Quantum Max Cut on a bipartite graph with 6 vertices and 6 edges, with weights

On 6 qubits, hᵢⱼ = (1 − SWAPᵢⱼ)/2 projects on a singlet. Bound the top eigenvalue λ of Σ w hᵢⱼ over the 6 edges:
w = 3 on 4–5, 5–6
w = 2 on 1–2, 2–3
w = 1 on 2–4, 2–6

Bounds are rounded outwards (lower ones down, upper ones up). Percentages come from the printed bounds, and the share of λ that the matching achieves is rounded down.

Any state's score bounds λ from below. A maximum cut, {1,3,4,6} | {2,5}, takes every edge, and scores 12/2 as a product state. Singlets on the matching 1–2, 4–5 leave 1/4 on the other edges, and score 5 + 7/4 = 6.75.

From above, a star of d edges has Σh ≤ (d+1)/2, so the positive parts of 2⟨h⟩ − 1 form a fractional matching. Its dual, yᵢ + yⱼ ≥ w with y = 3 on {5} and 2 on {2} (0 elsewhere), gives λ ≤ (12 + 5)/2 = 8.5.

Squares of Hermitian operators are nonnegative, and expand by h² = h and {hᵢⱼ, hᵢₖ} = (hᵢⱼ + hᵢₖ − hⱼₖ)/2.
  (4 − 2(h₁₂ + h₂₃) − (h₂₄ + h₂₆))² = 16 − 8(h₁₂ + h₂₃) − 4.5(h₂₄ + h₂₆) − 2h₁₃ − (h₁₄ + h₁₆ + h₃₄ + h₃₆) − 0.5h₄₆, weight 20
  (9 − 5(h₁₂ + h₂₃) − 2(h₂₄ + h₂₆))² = 81 − 42.5(h₁₂ + h₂₃) − 20(h₂₄ + h₂₆) − 12.5h₁₃ − 5(h₁₄ + h₁₆ + h₃₄ + h₃₆) − 2h₄₆, weight 8
  (3 − 2(h₄₅ + h₅₆))² = 9 − 6(h₄₅ + h₅₆) − 2h₄₆, weight 125
The weighted sum is ≥ 0, with constant 20×16 + 8×81 + 125×9 = 2093. Dropping non-edges, each coefficient of −h should reach 250w:
  1–2, 2–3: 20×8 + 8×42.5 = 500
  2–4, 2–6: 20×4.5 + 8×20 = 250
  4–5, 5–6: 125×6 = 750
So λ ≤ 2093/250 = 8.372.

Diagonalization certifies 8.27320 ≤ λ ≤ 8.27321. Measured from the lower end, the stars are 2.7% off and these squares 1.2%. At level k of a hierarchy, a semidefinite program finds the best sum of squares of degree-k polynomials in Paulis or swaps:
  Pauli level 1 (8 moments): λ ≤ 12.0001, 45% off
  swap level 1 (25 moments): λ ≤ 8.2799, 0.081% off
  Pauli level 2 (25 moments): λ ≤ 8.27378, 0.0070% off
  swap level 2 (31 moments, 0.1 s): λ ≤ 8.27321, <0.001% off

Uncertified ⟨h⟩ at swap level 1 (in brackets, the top eigenstate), for one edge of each symmetry class: 0.71 (0.71) on 1–2, 0.47 (0.47) on 2–4, 0.75 (0.75) on 4–5.

Total spin 3 scores 0. For each lower total spin S, the top eigenvalue, and its bound from swap level 1 with ⟨hS²⟩ = S(S+1)⟨h⟩ imposed:
  S = 2, irrep [5,1], dimension 6 − 1 = 5: x/2 ≈ 4.834, where x³ − 18x² + 88x − 72 = 0; bound 4.835
  S = 1, irrep [4,2], dimension 15 − 6 = 9: x/2 ≈ 8.273, where x⁴ − 36x³ + 428x² − 1896x + 2320 = 0; bound 8.277
  S = 0, irrep [3,3], dimension 20 − 15 = 5: x/2 ≈ 7.702, where x² − 18x + 40 = 0; bound 7.702
Only S = 1 has a bound reaching λ.

By the printed squares alone, the matching achieves 6.75/8.372 ≥ 80.6% of λ.